Lower bounds from spin-reflection positivity for an acyclic C₁₀H₁₂ hydrocarbon in the Pariser–Parr–Pople model

The molecule is C₁₀H₁₂, with the SMILES C=CC(=C)C=CC(=C)C=C. Its 10 carbons, numbered in that order, have one π orbital each, and the nine bonds are 1–2–3–4, 5–6–7–8, 9–10, 3–5 and 7–9. The Hamiltonian is H = −t Σ hᵢⱼ + U Σ nᵢ↑nᵢ↓ + Σ Vᵢⱼ(nᵢ − 1)(nⱼ − 1), where hᵢⱼ = Σσ (c†ᵢσ cⱼσ + h.c.) hops along a bond. Here t = 2.4 eV and U = 11.13 eV. The geometry is idealized as flat, with bonds of 1.4 Å and 120° angles; 1–2–3–5, 2–3–5–6, 3–5–6–7, 5–6–7–9 and 6–7–9–10 are trans. The last sum has each pair of atoms once. At r Å apart, Vᵢⱼ is the Mataga–Nishimoto form U/(1 + Ur/14.4) rounded to 0.01 eV, which at the shortest distances gives 5.35 eV at 1.40 Å, 3.87 eV at 2.425 Å and 3.52 eV at 2.80 Å.

E(M) is the lowest energy of this finite lattice model with 10 π electrons and Sᶻ = M, that is, with total spin at least M. We certify these energies and the spin gap.

Bounds are rounded outwards (lower ones down, upper ones up), unless marked ≈. Differences and percentages come from the printed numbers.

Atoms 1, 3, 6, 8 and 9 form one sublattice, against five in the other, and we start from half the difference, M = 0. Exchange particles and holes for the down spins, with a sign on one sublattice. A state becomes a 252×252 matrix W, indexed by the occupations a of five up electrons and b of five down holes. H acts as L(W) = TW + WT + D∘W, where T is the spinless hopping, ∘ multiplies entries, and D(a, b) = ½Σᵢⱼ Vᵢⱼ(aᵢ − bᵢ)(aⱼ − bⱼ) with Vᵢᵢ = 11.13 eV. Moving one electron from atom 1 to 2 costs D = 11.13 − 5.35 = 5.78 eV. The matrix V has no eigenvalue below 4.64 eV, so the cross term −a·Vb is minus a Gram matrix.

Replacing a Hermitian W by |W| can't raise that term and changes no other, so some lowest state has W₀ ⪰ 0 (Lieb). If W ≻ 0 and L(W) ⪰ eW, then E(0) tr(W₀W) = tr(W₀L(W)) ≥ e tr(W₀W). This matrix form of Barta's bound needs only 252×252 factorizations for 63,504 amplitudes. The Hückel levels are ±4.948, ±4.234, ±2.400, ±1.665 and ±0.951 eV. W = 1 has L(W) = 2T, so the lowest five give e ≈ 2×(−14.198) = −28.396 eV. The best determinant found gives −14.54252 eV and a converged Lanczos vector −16.89292 eV. Errors below are measured from the latter, as shares of the correlation energy between the two, 2.35040 eV.

The matrix exp(−βT) is a projected spin-density-wave state, and multiplying its entries by exp(−gD), a Jastrow factor, keeps it positive (β and g are in 1/eV). With tr W² = 1 and δ = 10⁻⁷ added to the diagonal, the largest e and the Rayleigh quotient bracket E(0) (a dash is below −100):

β | g = 0 | g = 0.02 | g = 0.05 | g = 0.07 | g = 0.1
0.15 | [−20.5, −12.0] | [−21.0, −11.2] | [−21.9, −10.1] | [−22.4, −9.3] | [−23.1, −8.1]
0.3 | [−56, −15.0] | [−22.7, −15.0] | [−18.7, −14.5] | [−19.3, −13.9] | [−20.3, −12.9]
0.4 | [–, −15.2] | [−50, −15.6] | [−18.1, −15.6] | [−18.3, −15.3] | [−19.2, −14.5]
0.7 | [–, −14.5] | [–, −15.4] | [−37, −16.36] | [−22.3, −16.57] | [−18.6, −16.37]
1.5 | [–, −13.4] | [–, −14.6] | [−64, −15.92] | [−43, −16.39] | [−33, −16.56]
3 | [–, −13.2] | [–, −14.4] | [−89, −15.7] | [−67, −16.27] | [−49, −16.48]

The best lower bound here, at β = 0.4 and g = 0.05, errs by 51%, and the best upper bound, at β = 0.7 and g = 0.07, by 14%. Lanczos vectors grown from W = 1 needn't be positive, so δ is tuned for their lower bounds.

steps | least eigenvalue of W | δ | E(0) ≥ | error | E(0) ≤ | error
4 | −0.04 | 0.1 | −20.89 | 170% | −14.048 | 121%
8 | −0.01 | 0.1 | −19.47 | 110% | −16.600 | 12%
12 | −0.003 | 0.03 | −21.21 | 184% | −16.882 | 0.46%
16 | −4×10⁻⁴ | 0.003 | −19.24 | 100% | −16.89235 | 0.024%
24 | −10⁻⁵ | 10⁻⁴ | −17.15 | 11% | −16.89291 | 0.00043%

After 74 Lanczos steps, W's eigenvalues begin 0.822, 0.312, 0.250, 0.206 and 0.180, and two of the 252 are below 10⁻⁷. With δ = 10⁻⁹ it proves −16.89293 ≤ E(0) ≤ −16.89292 eV, in 0.4 s. Other sectors go the same way.

M | size of W | free electrons | E(M) ≥ | E(M) ≤ | E(M) − E(M − 1)
0 | 252 | −28.396 | −16.8930 | −16.8929 | –
1 | 210 | −26.494 | −15.6719 | −15.6718 | [1.2210, 1.2212]
2 | 120 | −23.164 | −13.6915 | −13.6914 | [1.9803, 1.9805]
3 | 45 | −18.364 | −11.0607 | −11.0606 | [2.6307, 2.6309]
4 | 10 | −9.896 | −5.7358 | −5.7357 | [5.3248, 5.3250]
5 | 1 | 0.000 | 0.0000 | 0.0000 | [5.7357, 5.7358]

So the ground state is a singlet, and the lowest state of higher spin is 1.2210 to 1.2212 eV above it, against 1.902 eV for free electrons.